Ten spin-polarized electrons on Haldane's sphere at 2l = 17 with Coulomb repulsion in the n = 2 level

N = 10 spin-polarized electrons share the 18 orbitals of one Landau level on a sphere, a finite shell with l = 17/2. That is the value 2l = 2 N − 3 of the Moore–Read ν = 1/2 state. With n_m the number of pairs of angular momentum 2l − m (m odd), and Haldane's pseudopotentials V_m as coefficients,
H = 0.4629 n₁ + 0.4287 n₃ + 0.37 n₅ + 0.3009 n₇ + 0.2685 n₉ + 0.2497 n₁₁ + 0.2383 n₁₃ + 0.2318 n₁₅ + 0.2292 n₁₇.
These are the rounded values for 1/r (in units of e²/εℓ) in the n = 2 Landau level, with r the chord in magnetic lengths ℓ and radius √(13/2). There is no neutralizing background. Bound the ground-state energy E.

Bounds are rounded outwards (lower ones down, upper ones up), and the certificate's constant down. Gaps come from the printed numbers, and the shares of the excess are rounded to sum to 100%.

The 9 numbers n_m ≥ 0 sum to 45. Spread evenly over the pair states they give 16.065, the mean energy of all 43,758 states. The occupations 111000000111111100 of the L_z orbitals give E ≤ 15.710. An unrestricted determinant (0.1 s) gives E ≤ 15.689. The best vector in 1,514 occupation states (0.1 s) gives E ≤ 15.613. Gaps to the best upper bound are given as shares of the 0.452 gained below that mean.

Minimizing ⟨H⟩ over mean n_m, under conditions that every state obeys, bounds E from below. The rank-k density multipole has the square G_k = 10 + 2 Σ R_k(m) n_m ≥ 0, where the 6j symbol in R_k(m) = 18(−1)^m{17/2 17/2 17−m; 17/2 17/2 k} makes it a polynomial in x = (17 − m)(18 − m)/161.5 − 1: R₁ = x, R₂ = (969 x² + 6 x − 323)/640. The eight holes form h_m = n_m − (1/9) w_m ≥ 0 pairs in a channel of w_m states, so n₁ ≥ 11/3, n₃ ≥ 29/9, n₅ ≥ 25/9 and so on.
With G₁ alone, the minimum 15.050 has n₁ = 755/81 and n₇ ≈ 35.68, where R₁ ≈ 0.684, −0.319 and G₁ = 0. Dually, with rounded multipliers, every V_m ≥ 0.3524 + 0.1615 R₁, and Σ R_k n_m ≥ −5, so E ≥ 45·0.3524 − 5·0.1615 ≥ 15.050.
With G₁ and G₂ alone, the minimum 15.122 has n₁ ≈ 12.33, n₇ ≈ 19.85 and n₉ = 731/57, where R₂ ≈ 0.211, −0.354, −0.045 and G₁ = G₂ = 0. Dually, again with rounded multipliers, every V_m ≥ 0.3545 + 0.1544 R₁ + 0.0127 R₂, so E ≥ 45·0.3545 − 5·0.1671 ≥ 15.117.
With G₁, …, G₄ alone, the minimum 15.144 has n₁ ≈ 11.99, n₇ ≈ 24.20, n₉ ≈ 7.43 and n₁₇ ≈ 1.37, where R₄ ≈ −0.440, 0.066, −0.361, 1.000 and G₁ = G₂ = G₄ = 0.
With G₁, …, G₅ alone, the minimum 15.425 has n₁ ≈ 8.39, n₃ ≈ 7.73, n₇ ≈ 20.11, n₁₁ ≈ 7.61 and n₁₃ ≈ 1.16, where R₅ ≈ −0.465, 0.353, −0.360, 0.417, 0.210 and G₁ = G₂ = G₄ = G₅ = 0.
Each row gives the bound, and the multipole that its minimum violates most, both from unrounded n_m.
conditions | E ≥ | gap | worst multipole | time
G_k, k ≤ 1 | 15.050 | 125% | G₅ = −24 | <1 ms
G_k, k ≤ 2 | 15.122 | 109% | G₅ = −16 | <1 ms
G_k, k ≤ 3 | 15.122 | 109% | G₅ = −16 | <1 ms
G_k, k ≤ 4 | 15.144 | 104% | G₅ = −21 | <1 ms
G_k, k ≤ 5 | 15.425 | 42% | G₉ = −9.6 | <1 ms
G_k, k ≤ 6 | 15.425 | 42% | G₉ = −9.6 | <1 ms
G_k, k ≤ 8 | 15.425 | 42% | G₉ = −9.2 | 1 ms
G_k, k ≤ 10 | 15.450 | 36% | G₁₂ = −1.8 | 1 ms
G_k, k ≤ 12 | 15.452 | 36% | all ≥ 0 | 2 ms
all G_k, holes | 15.469 | 32% | all ≥ 0 | 4 ms
Onsager's choice, subtracting the potential's own multipole expansion, gives 14.653 (gap 212%).

A rounded certificate for the full linear program subtracts
0.085 G₁ + 0.0051 G₄ + 0.0161 G₅ + 0.0003 G₉ + 0.0058 h₅ + 0.0136 h₁₃ + 0.0383 h₁₅ + 0.0555 h₁₇
from H, leaving the constant −1.00785 and pair energies ≥ 0.36608. So E ≥ 45·0.36608 − 1.00785 ≥ 15.465. The best trial state's excess of 0.148 over that sits, by unrounded values, in G₅ (41%), h₅ (18%), h₁₃ (14%), G₄ (12%), h₁₅ (6%) and G₁ (4%), with the other 5% in smaller terms. The unrounded certificate, which isn't printed, proves the stronger 15.469.

For cubic O, O†O + OO† has no three-body part, so it constrains the n_m too. Its positivity for O = a†a†a† (T1: 21 blocks up to 3×3, 30 ms) gives 15.534 (gap 17%). Adding O = a†a†a (T2: 25 blocks up to 9×9, 90 ms) gives 15.564 (gap 11%). In all, 15.564 ≤ E ≤ 15.613, with the lower bound from the run with T2, whose own certificate isn't printed.

The mean n_m at each optimum, and the structure factor from all the unrounded n_m (uncertified):
m | x | spread evenly | linear program | + T1, T2 | best trial
1 | 0.68 | 9.71 | 8.64 | 8.82 | 8.52
3 | 0.30 | 8.53 | 6.88 | 6.04 | 6.53
5 | −0.03 | 7.35 | 2.78 | 6.38 | 7.18
7 | −0.32 | 6.18 | 14.39 | 10.28 | 8.91
9 | −0.55 | 5.00 | 5.94 | 5.93 | 6.14
11 | −0.74 | 3.82 | 4.70 | 4.60 | 4.24
13 | −0.88 | 2.65 | 1.00 | 2.07 | 2.53
15 | −0.96 | 1.47 | 0.56 | 0.76 | 0.80
17 | −1.00 | 0.29 | 0.11 | 0.11 | 0.14
G_k/10 for k = 1, …, 12, linear program: 0, 0.06, 1.66, 0, 0, 1.00, 0.91, 0.15, 0, 1.04, 1.25, 0.42.
+ T1, T2: 0.00, 0.23, 1.31, 0.25, 0.23, 0.55, 0.73, 0.49, 0.43, 0.79, 0.79, 0.41.
Best trial: 0.01, 0.24, 1.15, 0.35, 0.37, 0.51, 0.67, 0.51, 0.54, 0.68, 0.61, 0.48.

Adding ⟨H⟩ ≤ 15.613 and extremizing each quantity proves that every ground state has 7.60 ≤ ⟨n₁⟩ ≤ 10.60, 4.66 ≤ ⟨n₃⟩ ≤ 8.51, 6.29 ≤ ⟨G₃⟩ ≤ 13.55 and G₁ ≤ 0.632. As L(L + 1) = 80.75 G₁, its angular momentum is L ≤ 6, out of a possible 40.